Rydberg blockade on a 36-site patch of the honeycomb lattice, at detuning Δ = 3

36 atoms sit on a triangular grid of spacing 1 (dots are empty):
 .   .   1   2   .   .   .   .
   .   3   .   4   5   .   .   .
 .   .   6   7   .   8   9   .
  10  11   .  12  13   .  14   .
15   .  16  17   .  18  19   .
  20  21   .  22  23   .  24  25
26   .  27  28   .  29  30   .
  31  32   .  33  34   .   .   .
 .   .  35  36   .   .   .   .
A radius of 1.3 blockades 46 pairs. No such pair may be doubly excited. In units of half the Rabi frequency, H = −Σ σˣᵢ − Δk on the allowed configurations, where k counts excited atoms and Δ = 3. Bound the lowest energy E₀.

Bounds, including those on Hψ/ψ, ⟨k⟩ and the cliques' levels, are rounded outwards (lower ones down, upper ones up). Widths come from the printed bounds.

Keeping the blockade only inside the cliques {1,2}, {3,6}, {4,5}, {7,12}, {8,13}, {9}, {10,15}, {11}, {14,19}, {16,17}, {18,23}, {20,26}, {21,27}, {22,28}, {24,25}, {29,30}, {31,32}, {33,34}, {35,36} enlarges the space, which can only lower the energy. Each clique is then a superatom whose drive grows as √size, with lowest level −(3 + √(9 + 4×2))/2 > −3.562 and −(3 + √(9 + 4×1))/2 > −3.303, so E₀ ≥ −17×3.562 − 2×3.303 = −67.16. Keeping it inside the larger parts {1…18} and {19…36}, with 5483 and 5677 states, certified diagonalization gives E₀ ≥ −30.296 − 33.037 = −63.333.

Off-diagonal elements are ≤ 0, so E₀ ≥ min Hψ/ψ for any ψ > 0 (Barta). The N(k) configurations with k excitations leave at most F(k) atoms free to be excited. Take ψ = 1.86ᵏ. Then Hψ/ψ (last column) is lowest for an excited set that leaves the most free:
k | N | F | −k/1.86 − 3k − 1.86F ≥
0 | 1 | 36 | −66.96
1 | 36 | 34 | −66.78
2 | 584 | 32 | −66.6
3 | 5653 | 30 | −66.42
4 | 36,447 | 28 | −66.24
5 | 165,472 | 25 | −64.19
6 | 545,471 | 23 | −64.01
7 | 1,327,269 | 21 | −63.83
8 | 2,401,082 | 20 | −65.51
9 | 3,230,522 | 18 | −65.32
10 | 3,216,374 | 16 | −65.14
11 | 2,347,574 | 14 | −64.96
12 | 1,240,668 | 12 | −64.78
13 | 468,630 | 10 | −64.59
14 | 125,392 | 8 | −64.41
15 | 23,845 | 6 | −64.23
16 | 3297 | 5 | −65.91
17 | 340 | 3 | −65.72
18 | 25 | 1 | −65.54
19 | 1 | 0 | −67.22
So this ψ gives E₀ ≥ −67.22. From above, ψ = 5.3ᵏ weights the rows by N×28.09ᵏ, mostly k = 15 (1.5%), k = 16 (5.9%), k = 17 (17.1%), k = 18 (35.4%) and k = 19 (39.7%). The unrounded weights give ⟨k⟩ ≥ 18.048, so E₀ ≤ −(3 + 2/5.3)⟨k⟩ ≤ −60.95.

Now let ψ be any function of k. Barta gives E₀ ≥ −65.4 if every ratio r(k) = ψ(k+1)/ψ(k) has F(k)r(k) ≤ 65.4 − 3k − k/r(k−1). Rounding each down:
  r(0) = 65.4/36 → 1.816
  r(1) = (65.4 − 3 − 1/1.816)/34 → 1.819
  r(2) = (65.4 − 6 − 2/1.819)/32 → 1.821
  r(3) = (65.4 − 9 − 3/1.821)/30 → 1.825
  then 1.828, 1.906, 1.924, 1.941, 1.863, 1.864, 1.877, 1.895, 1.922, 1.963, 2.033, 2.17, 2.005, 1.973, 2.276
and finally 65.4 − 57 − 19/2.276 ≈ 0.052 ≥ 0. This is a tridiagonal eigenproblem with squared off-diagonals (k+1)F(k) = 36, 68, 96, 120, 140, 150, 161, 168, 180, 180, 176, 168, 156, 140, 120, 96, 85, 54, 19. Rayleigh's upper bound replaces F(k) by its mean (k+1)N(k+1)/N(k), giving 36, 64.9, 87.1, 103, 114, 119, 119, 116, 109, 99.6, 88.3, 76.1, 63.8, 52.4, 42.8, 35.4, 29.8, 23.8, 14.4.

Barta's and Rayleigh's bounds, each optimized separately, with parameters counted after symmetry and widths relative to the 3.98 that driving provably gains below −57:
  ψ(k), from the two tridiagonal eigenvalues (19 parameters): [−65.40, −60.98], 111%
The larger parts do better from below, and narrow that to [−63.333, −60.98], 59%.

Elsewhere ψ(k) gives [−8.09, −7.60] at Δ = −4, [−25.31, −20.43] at Δ = 0, [−49.63, −43.25] at Δ = 2 and [−380.97, −380.71] at Δ = 20. For large Δ the ends approach −19Δ − 19/Δ and −19Δ − 14.4/Δ.